Effective mass along ∇z from the ground state's density, in a body-centred tetragonal lattice with space group I4₁/amd

In the infinite continuum, H = −∇² + (∇²√ρ)/√ρ has ground state √ρ, where

ρ = 1 − 0.5 C₁
C₁ = cos x cos z − sin y sin z

The coordinates are the phases of the reciprocal basis vectors, in which ∇² = ∂x² + ∂y² + 0.75∂z². For small k along ∇z the lowest band is φ|k|². Bound φ = m/m*, which is also a mean-field condensate's superfluid fraction at this density.

Bounds are rounded outwards (lower ones down, upper ones up). Percentages come from the printed numbers.

For periodic u, the state √ρ exp(iκ(z + u)) has energy κ²J, where J = ⟨ρ|∇(z + u)|²⟩ is a mean over the cell. The best u is exact to order κ², so φ = min J/0.75. Subdividing the cell proves 0.29 ≤ ρ ≤ 1.71, so φ ≥ 0.29. By Cauchy–Schwarz, any conserved current also gives a lower bound. A uniform one gives φ ≥ 1/⟨1/ρ⟩ ≥ 0.85, and straight streamlines (Leggett) the mean of each line's harmonic mean, φ ≥ 0.86. At fixed z, ρ averages to 1, so no u(z) improves on φ ≤ 1.

Any u has a residual r = ∇·ρ∇(z + u), and correcting it would lower J by exactly ⟨r (−∇·ρ∇)⁻¹ r⟩. Replacing ρ there by its extremes puts the minimum between J − R/0.29 and J − R/1.71, where R = ⟨r (−∇²)⁻¹ r⟩. These three waves are needed, with −∇²f = tf:

wave | t | mean square
f₁ = cos x sin z + sin y cos z | 1.75 | 1/2
f₂ = cos x sin y cos 2z | 5 | 1/8
f₃ = cos 2x sin 2z + cos 2y sin 2z | 7 | 1/2

∇z·∇C₁ = −0.75 f₁. So u = 0 has r = 0.375 f₁ and R = 0.375²×(1/2)/1.75 ≈ 0.04018, giving 0.815 ≤ φ ≤ 0.969, which gains nothing from below. Next vary u in f₁.

−∇·(C₁∇f₁) = (5/2) f₂ + (7/8) f₃

With coefficient c₁, J = 0.75 − 0.375 c₁ + 0.875 c₁². Near its minimum, u = 0.21 f₁ has J ≈ 0.70984 and
r = 0.0075 f₁ + 0.2625 f₂ + 0.091875 f₃.
Then R ≈ 0.002342 (73.6% from f₂, 25.7% from f₃ and the rest from f₁), so 0.9356 ≤ φ ≤ 0.9447. The best u has the symmetry of ∇z·∇ρ, and all such waves up to a cutoff give:

symmetrized waves in u | J/0.75 ≤ | φ ≥ | φ ≤ | width/(1 − φ) | time
1 with t ≤ 1.75 | 0.9465 | 0.9352 | 0.9446 | 16% | 26 ms
3 with t ≤ 5.75 | 0.9439 | 0.9401 | 0.9433 | 5.6% | 1 ms
7 with t ≤ 10 | 0.94290 | 0.94211 | 0.94277 | 1.2% | 6 ms
17 with t ≤ 19.75 | 0.942639 | 0.942582 | 0.942629 | 0.082% | 1 ms
39 with t ≤ 35.75 | 0.94261817 | 0.94261704 | 0.94261798 | 0.0016% | 14 ms

So 1.0608751 ≤ m*/m ≤ 1.0608763. Second order in ρ − 1 gives 1 − 0.04018/0.75, which is provably too high, by about 6.6% of 1 − φ. Along ∇x, φ lies in [0.9619, 0.9620], so that direction is lighter.

Changing the modulation gives:

ρ | second order | certified φ
1 − 0.25 C₁ | 0.9866 | [0.9863, 0.9864]